Ground-state bootstrap of a Kerr oscillator with one-photon driving

A bosonic mode a has, with no cut-off on the number of quanta,
  H = a†²a² − 4a†a − 0.5(a† + a).
Bound its lowest eigenvalue E₀ on both sides.

Bounds, including derived ones, are rounded outwards (lower ones down, upper ones up). Widths and growth factors come from the printed numbers.

Means are taken in a ground state, averaged over complex conjugation, so they are real. The equation of motion is
  [a, H] = 2a†a² − 4a − 0.5
For y(m, n) = ⟨a†ᵐaⁿ⟩, stationarity is the recursion
  2(m − n) y(m + 1, n + 1) + (m − n)(m + n − 5) y(m, n) + 0.5n y(m, n − 1) − 0.5m y(m − 1, n) = 0
Some of its first cases, as ⟨[O, H]⟩ = 0, are
  O = a: 2⟨a†a²⟩ − 4⟨a⟩ − 0.5 = 0
  O = a²: 4⟨a†a³⟩ − 6⟨a²⟩ − ⟨a⟩ = 0
  O = a†a²: 2⟨a†²a³⟩ − 2⟨a†a²⟩ + 0.5⟨a²⟩ − ⟨a†a⟩ = 0
  O = a³: 6⟨a†a⁴⟩ − 6⟨a³⟩ − 1.5⟨a²⟩ = 0
No operator lowers the ground energy, so ⟨O†[H, O]⟩ ≥ 0:
  O = a: −2⟨a†²a²⟩ + 4⟨a†a⟩ + 0.5⟨a⟩ ≥ 0
  O = a†: 2⟨a†²a²⟩ − 0.5⟨a⟩ − 4 ≥ 0
  O = a†a: 0.5⟨a⟩ ≥ 0
  O = a²: −4⟨a†³a³⟩ + 6⟨a†²a²⟩ + ⟨a†a²⟩ ≥ 0
  O = a†²: 4⟨a†³a³⟩ + 18⟨a†²a²⟩ − ⟨a†a²⟩ − 2⟨a⟩ − 12 ≥ 0

For a short certificate, H equals −7.23 + v†Gv, where the positive pivots of G's Gaussian elimination show that it is a sum of squares:
  v = (a², a†a, a, a†, 1), G = [0.029, 0, −0.0582, 0, 0.057; 0, 0.971, 0.2712, −0.213, −2.61; −0.0582, 0.2712, 0.1992, −0.057, −0.852; 0, −0.213, −0.057, 0.0498, 0.565; 0.057, −2.61, −0.852, 0.565, 7.1802], pivots ≈ 0.029, 0.97, 0.0067, 0.0021, 0.033
So E₀ ≥ −7.23.

By themselves, squares O†O with O above degree 2 add nothing, since their leading terms can't cancel. They count in the rows that impose both ⟨O†O⟩ ≥ 0 and ⟨O†[H, O]⟩ ≥ 0. The table has the least and greatest ⟨H⟩ that the constraints allow, for all O up to a degree, from exactly checked semidefinite duals. The width between them is relative to 1.68, the best upper bound's gain over the best coherent state, whose energy is about −5.444.

constraints | free moments | lower | upper | width | seconds
squares only | 8 | −7.150 | none | — | 0.02
both, degree 2 | 7 | −7.147 | −4.47 | 1.6 | 0.02
both, degree 3 | 10 | −7.1297 | −7.070 | 0.036 | 0.04
both, degree 4 | 13 | −7.12146800 | −7.12146775 | 1.5×10⁻⁷ | 0.07

A trial state with 70 oscillator states gives E₀ ≤ −7.12146799. With constraints left out at degree 3, each bound's distance from the opposite end of the best interval, [−7.12146800, −7.12146799], grows by the factor in brackets:

restriction | lower | upper
O above degree 2 only annihilates | −7.136 (×1.8) | −4.53 (×50)
O above degree 2 has at most one creation operator | −7.135 (×1.6) | −5.04 (×40)
⟨O†[H, O]⟩ ≥ 0 only to degree 2, stationarity kept | −7.133 (×1.4) | −5.05 (×40)
⟨O†O⟩ only to degree 2 | −7.134 (×1.5) | −7.045 (×1.5)

With ⟨H⟩ at most the trial state's energy, the constraints bound other means, beside uncertified values.

mean of | certified at degree 3 | an optimum with squares only
a†a | [2.588, 2.622] | 2.61
a†²a² | [4.49, 4.64] | 4.53
a† + a | [2.498, 2.583] | 2.52
a†² + a² | [1.814, 1.862] | 1.65

The best coherent state, rounded to a = 1.5, gives E₀ ≤ −5.437. On the Fock states |1⟩, |2⟩, |3⟩, |4⟩, |5⟩,
  H = [−4, −0.5√2, 0, 0, 0; −0.5√2, −6, −0.5√3, 0, 0; 0, −0.5√3, −6, −1, 0; 0, 0, −1, −4, −0.5√5; 0, 0, 0, −0.5√5, 0],
and the vector (0.2, 0.9, 1, 0.34, 0.05) gives E₀ ≤ −7.12048. The ratio ⟨a†²a²⟩/⟨a†a⟩² is in [0.653, 0.693], so the number distribution is narrower than Poisson's.